²⁴O in the d5/2–s1/2–d3/2 shell model with pairing and quadrupole forces, spin 2

²⁴O is modelled as eight neutrons outside an inert ¹⁶O core, in the finite basis of the orbits 0d5/2, 1s1/2 and 0d3/2 at ε = 0, 0.9 and 5.1 MeV. They interact only through pairing of time-reversed states, with G = 0.8 MeV (so that a J = 0 pair in one orbit gains (j + ½)G), and the force −0.2 MeV·(r₁r₂/b²)² P₂(cos θ₁₂) between distinct nucleons, for oscillator orbitals of length b. Bound E, the lowest of the 21 levels with spin I = 2.

Bounds are rounded outwards (lower ones down, upper ones up). Gaps come from the printed numbers.

Diagonal elements of the interaction V, in MeV:
d5/2–d5/2, J = 0, 2, 4: −2.96, −0.06, 0.28
d5/2–s1/2, J = 2, 3: −0.08, 0.40
d5/2–d3/2, J = 1…4: −0.35, −0.04, 0.40, −0.08
s1/2–s1/2, J = 0: −0.80
s1/2–d3/2, J = 1, 2: 0.40, 0.08
d3/2–d3/2, J = 0, 2: −2.09, 0.29
Between J = 0 pairs in d5/2, s1/2, d3/2, V ≈ [−2.96, −2.08, −2.13; −2.08, −0.80, −1.70; −2.13, −1.70, −2.09].

Average over all determinants of (d5/2)⁶ (s1/2)². Pair counts times means of the unrounded V are 15·(−0.048) for d5/2–d5/2, 12·0.200 for d5/2–s1/2 and 1·(−0.800) for s1/2–s1/2. With Σε = 1.8, this centroid, taken without regard to spin, is 2.68.

H is the sum over 28 pairs of V + (ε₁ + ε₂)/7, whose lowest eigenvalues are at least −5.619 (J = 0), −0.618 (J = 2), 0.042 (J = 2) and 0.161 (J = 4). So E ≥ 28·(−5.619) ≥ −157.34. By Yang's bound one pair state holds at most 8·6/(2·12) = 2 pairs, so filling the multiplets gives E ≥ 2·(−5.619) + 10·(−0.618) + 10·0.042 + 6·0.161 ≥ −16.04.

Minimizing ⟨H⟩ over two-body density matrices that obey necessary conditions gives a lower bound. Coupled to good angular momentum, the matrix has 30 entries, with ⟨I²⟩ = 6 (which fixes the spin only on average). D, Q and G require ⟨O†O⟩ ≥ 0 for O = aa, a†a† and a†a, and T1 and T2 require ⟨O†O + OO†⟩ ≥ 0 for a†a†a† and a†a†a, in blocks labelled by the rank of O. Where a row's optimum clearly violates a block not yet imposed, one is named.
conditions | blocks, largest size | E ≥ | gap | violated eigenvalue | time
D | 5, 5 | −74.68 | 1335% | G(1): −7.1 | 10 ms
DQ | 10, 5 | −9.30 | 258% | G(1): −0.83 | 10 ms
DG | 11, 8 | 1.65 | 77% | Q(0): −0.15 | 30 ms
DQG | 16, 8 | 2.39 | 65% | T2(1/2): −0.040 | 30 ms
+T1 | 22, 10 | 2.40 | 65% | T2(1/2): −0.039 | 40 ms
+T2 | 29, 32 | 2.76 | 59% | – | 0.1 s
From above, diagonalization (60 states, 7 ms) gives 6.34. So 2.76 ≤ E ≤ 6.34 MeV, with the lower bound from the +T2 row, whose own certificate isn't printed. Gaps to that upper bound are shares of 6.07 MeV, the depth of V's lowest eigenvalue.

In the trial state, the DQG certificate's squares make up its gap of 3.95 MeV (G 93%, Q 6%, D 1%). Of its 6 G blocks, these matter most. Listed, from unrounded values, are the lowest eigenvalue at the DQ optimum, the MeV lost if the block is dropped, its squares' value in the trial state, and the main transitions in its leading square.
block | eigenvalue | loss | value | transitions
(1) | −0.83 | 2.0 | 3.44 | 57% d5/2→d5/2, 38% d3/2→d3/2
(2) | −0.64 | 0.19 | 0.24 | 51% d3/2→d5/2, 24% d3/2→s1/2, 9% s1/2→d5/2

The orbits' occupations (uncertified), and the number of pairs in the fullest J = 0 state:
optimum | d5/2 | s1/2 | d3/2 | pairs
DQ | 4.83 | 1.17 | 2.00 | 4.04
DQG | 5.42 | 1.72 | 0.87 | 1.34
+T1 | 5.42 | 1.73 | 0.86 | 1.33
+T2 | 5.39 | 1.75 | 0.86 | 1.27
diagonalization | 5.89 | 1.00 | 1.11 | 1.02

The lowest level of each of these spins, with the same H, has these two lower bounds and upper bound:
I | DQG | +T2 | E ≤
0 | 0.90 | 0.97 | 0.99
2 | 2.39 | 2.76 | 6.34
4 | 6.31 | 7.18 | 7.87
6 | 12.67 | 14.27 | 14.29
Above the I = 0 level, I = 2 lies at 1.77 to 5.37, I = 4 lies at 6.19 to 6.90 and I = 6 lies at 13.28 to 13.32 MeV. A mixture of the I = 0 and 6 trial states has the same ⟨I²⟩ as I = 2 and an energy of at most 2.89, so no further positivity condition could lift that spin's bound above that energy.